Sums of squares for a spin-½ chain with YXY, ZZ and Z terms

Each site n ∈ ℤ has a spin ½, with Pauli matrices Xₙ, Yₙ, Zₙ, and

H = Σₙ [−YₙXₙ₊₁Yₙ₊₂ − 0.5 (ZₙZₙ₊₁ + Zₙ)].

Bound the ground-state energy per site, e, by writing H as a constant plus squares.

Bounds are rounded outwards (lower ones down, upper ones up), but values after ≈ are rounded to the nearest. Gaps come from the printed numbers.

Term by term, e ≥ −2. Anticommuting terms do better: (−Y₁X₂Y₃ − 0.5Z₃Z₄)² = 1.25, which leaves −0.5Z₁, so e ≥ −0.5 − √1.25 ≥ −1.619.

A square A†A has a nonnegative mean, and a Pauli string's lies in [−1, 1]. Write ≃ for equality once summed over translates.
A = 2Y₄ − 2iX₁Z₂ + 12X₂Y₃ + 6iY₂Y₃ + 3iZ₁Y₂Y₃ − 10Z₂Z₃Y₄ has A†A = 297 + 36Z₁ − 144Z₂ − 72Z₁Z₂ − 40Z₂Z₃ − 48X₁Y₂Y₃ + 12Y₁X₂Y₃ + 48X₂Y₃Y₄ − 240Y₂X₃Y₄ ≃ 297 − 108Z₁ − 112Z₁Z₂ − 228Y₁X₂Y₃.
The summand of H is then ≃ (1/228) A†A − 99/76 − (1/38) Z₁ − (1/114) Z₁Z₂, so e ≥ −99/76 − 1/38 − 1/114 = −305/228 ≈ −1.3377.

A better choice:
B = Y₄ − iX₁Z₂ − iX₂X₃ + 7X₂Y₃ + 2iY₂Y₃ + 2iZ₁Y₂Y₃ − 5Z₂Z₃Y₄ has B†B = 85 + 8Z₁ − 28Z₂ − 14Z₃ − 28Z₁Z₂ − 6Z₂Z₃ − 14X₁Y₂Y₃ + 4Y₁X₂Y₃ + 4Z₁Z₂Z₃ + 14X₂Y₃Y₄ − 70Y₂X₃Y₄ ≃ 85 − 34Z₁ − 34Z₁Z₂ − 66Y₁X₂Y₃ + 4Z₁Z₂Z₃.
C = 2X₁Z₂ − X₂X₃ + 2iY₁Z₃ has C†C = 9 − 4Y₁X₂Y₃ − 8Z₁Z₂Z₃.
The summand of H is then ≃ (1/68) B†B + (1/136) C†C − 179/136, so e ≥ −179/136 ≈ −1.3162.

Matrix-product states of bond dimension χ give e ≤ −1.097 (χ = 2), −1.211 (χ = 4), −1.213 (χ = 8) and −1.214 (χ = 16 to 32). From its unrounded means, the best has ⟨B†B⟩ = 6.1 and ⟨C†C⟩ = 1.6. With their weights these contribute 0.090 + 0.012 = 0.102, which up to rounding is its excess over −179/136. The best product state found has −1.000, which puts the correlation energy at about 0.214. Gaps to −1.214 below are fractions of that.

A semidefinite program finds the best squares built from all strings, of limited length, in a window of sites, with leftover terms of H bounded by their size:

most factors | most sites spanned | window | strings | e ≥ | gap | time
1 | 1 | 4 | 13 | −2 | 367% | 0.03 s
1 | 1 | 12 | 37 | −2 | 367% | 0.03 s
2 | 2 | 4 | 40 | −1.312 | 46% | 0.04 s
2 | 2 | 10 | 112 | −1.268 | 25% | 0.1 s
2 | 3 | 6 | 100 | −1.273 | 28% | 0.08 s
3 | 3 | 4 | 112 | −1.294 | 37% | 0.06 s
3 | 3 | 6 | 208 | −1.272 | 27% | 0.2 s
2 | 3 | 10 | 184 | −1.246 | 15% | 0.3 s
3 | 3 | 8 | 304 | −1.237 | 11% | 1 s
3 | 3 | 12 | 496 | −1.225 | 5.1% | 8 s
3 | 4 | 6 | 397 | −1.272 | 27% | 0.7 s
4 | 4 | 6 | 640 | −1.272 | 27% | 3 s

So −1.225 ≤ e ≤ −1.214. The lower bound comes from the row (3, 3, 12), by a separate certificate that is not printed. The row (2, 3, 10) falls from −1.246 to −1.266 when the squares may not use Xₙ anywhere, −1.259 without Yₙ, −1.255 without YₙYₙ₊₁, −1.252 without YₙZₙ₊₁, −1.252 without ZₙYₙ₊₁, −1.249 without XₙZₙ₊₁, −1.249 without YₙXₙ₊₁ and −1.249 without XₙYₙ₊₁. Other strings, which it uses no more than these, were not tested.

uncertified mean | best row's optimum | trial state
YₙXₙ₊₁Yₙ₊₂ | 0.539 | 0.468
ZₙZₙ₊₁ | 0.720 | 0.778
Zₙ | 0.652 | 0.714
ZₙZₙ₊₁Zₙ₊₂ | 0.619 | 0.691